Free energy of the Ising model with four-spin terms on the square lattice with two types of bond

The infinite square lattice has a site at each integer (x,y). Sites that differ by (1,0) share a bond of type 1, and those that differ by (0,1) share a bond of type 2. Each site has a spin + or −, and δᵢⱼ is 1 for equal spins and 0 otherwise. Likewise tᵢⱼₖₗ = 1 marks four spins whose product is +. The Boltzmann weight has a factor (1/6)^δᵢⱼ for each bond of type 1, 2^δᵢⱼ for each bond of type 2 and (2/3)^(tᵢⱼₖₗ) for each set of four sites that form a ring of bonds. Bound κ = lim Z^(1/N), where Z sums these weights on a rectangle of N sites with free boundaries. The free energy per site is −kT ln κ.

Bounds are rounded outwards (lower ones down, upper ones up). Gaps and percentages come from the printed numbers.

Let λₙ and μₙ be the growth factors of Z per row on an open strip and on a cylinder, with rows of n sites along y. Building Z column by column instead uses a matrix S that is symmetric, because the weights are mirror symmetric. Rayleigh's principle for S, with half of a strip as trial vector, gives κ^(n−m) ≥ λₙ/λₘ for odd m < n, and tr Sⁿ gives κⁿ ≤ μₙ for even n (Calkin–Wilf).

Each growth factor is the top eigenvalue of a transfer matrix T. Rows equivalent under spatial symmetry or exchanging + with − form one class. Entry (i, j) sums the weights of all rows of class j that can follow one of class i.

Strip of 1, on + alone: λ₁ = 7/6.
Strip of 2, on ++, +−: 54T = [74 18; 36 37], so λ₂ = (111 + √3961)/108 ≈ 1.6105.
Cylinder of 2, joined both ways round, on ++, +−: 81T = [148 27; 108 37], so μ₂ = (185 + 3√2665)/162 ≈ 2.0980.
Strip of 3, on +++, ++−, +−+: 972T = [1736 504 189; 504 1246 126; 756 504 434] maps (8, 5, 5) to (17353, 10892, 10738), so 10738/5 ≤ 972λ₃ ≤ 10892/5. Numerically, λ₃ ≈ 2.2327.
Cylinder of 3, on +++, ++−: 729T = [1736 567; 756 812], so μ₃ = (1274 + 84√91)/729 ≈ 2.8468.
Strip of 4, on ++++, +++−, ++−+, ++−−, +−+−, +−−+: 8748T = [20752 5328 3996 864 486 648; 5328 11672 1404 3996 999 1332; 7992 2808 5836 2664 666 1998; 1728 7992 2664 10376 324 972; 3888 7992 2664 1296 2594 432; 2592 5328 3996 1944 216 5188] maps (33, 20, 19, 17, 15, 14) to (898350, 537505, 514030, 462340, 405750, 376940), so 537505/20 ≤ 8748λ₄ ≤ 898350/33. Numerically, λ₄ ≈ 3.1004.
Cylinder of 4, on ++++, +++−, ++−−, +−+−: 13122T = [41504 15984 2592 729; 15984 15884 7992 999; 5184 15984 13292 324; 11664 15984 2592 2594] maps (57, 31, 21, 25) to (2933889, 1596299, 1078224, 1279634), so 1279634/25 ≤ 13122μ₄ ≤ 1596299/31. Numerically, μ₄ ≈ 3.9222.

Each eigenvalue lies between a Rayleigh quotient and the largest ratio (Tv)ᵢ/vᵢ of a positive vector (Collatz–Wielandt), and what follows uses those enclosures unrounded, or the exact values. The table skips some odd n, takes the best m, and gives the least gap so far in ln κ over the estimated entropy, Δ ≈ 0.24 per site.
n | m | κ ≥ | κ ≤ | gap/Δ | time
2 | 1 | 1.3804 | 1.4485 | 20% | <0.01 s
3 | 1 | 1.3833 | – | 19% | <0.01 s
4 | 3 | 1.3886 | 1.4073 | 5.6% | <0.01 s
5 | 3 | 1.3893 | – | 5.4% | <0.01 s
6 | 5 | 1.3911 | 1.4004 | 2.8% | <0.01 s
8 | 7 | 1.3925 | 1.3982 | 1.7% | <0.01 s
10 | 9 | 1.3934 | 1.3972 | 1.1% | <0.01 s
12 | 11 | 1.3940 | 1.3967 | 0.81% | 0.04 s
14 | 13 | 1.3945 | 1.3965 | 0.60% | 0.2 s
16 | 15 | 1.3948 | 1.3964 | 0.48% | 0.7 s

Strips and cylinders with rows along x give 1.390 ≤ κ ≤ 1.401 up to n = 10.

Altogether 0.3327 ≤ ln κ ≤ 0.3339. Averaging each interaction independently, like Pauling, gives κ ≈ 2 × 3/2 × 7/12 × 5/6 = 1.4583, whose logarithm lies 18% of Δ above the upper bound.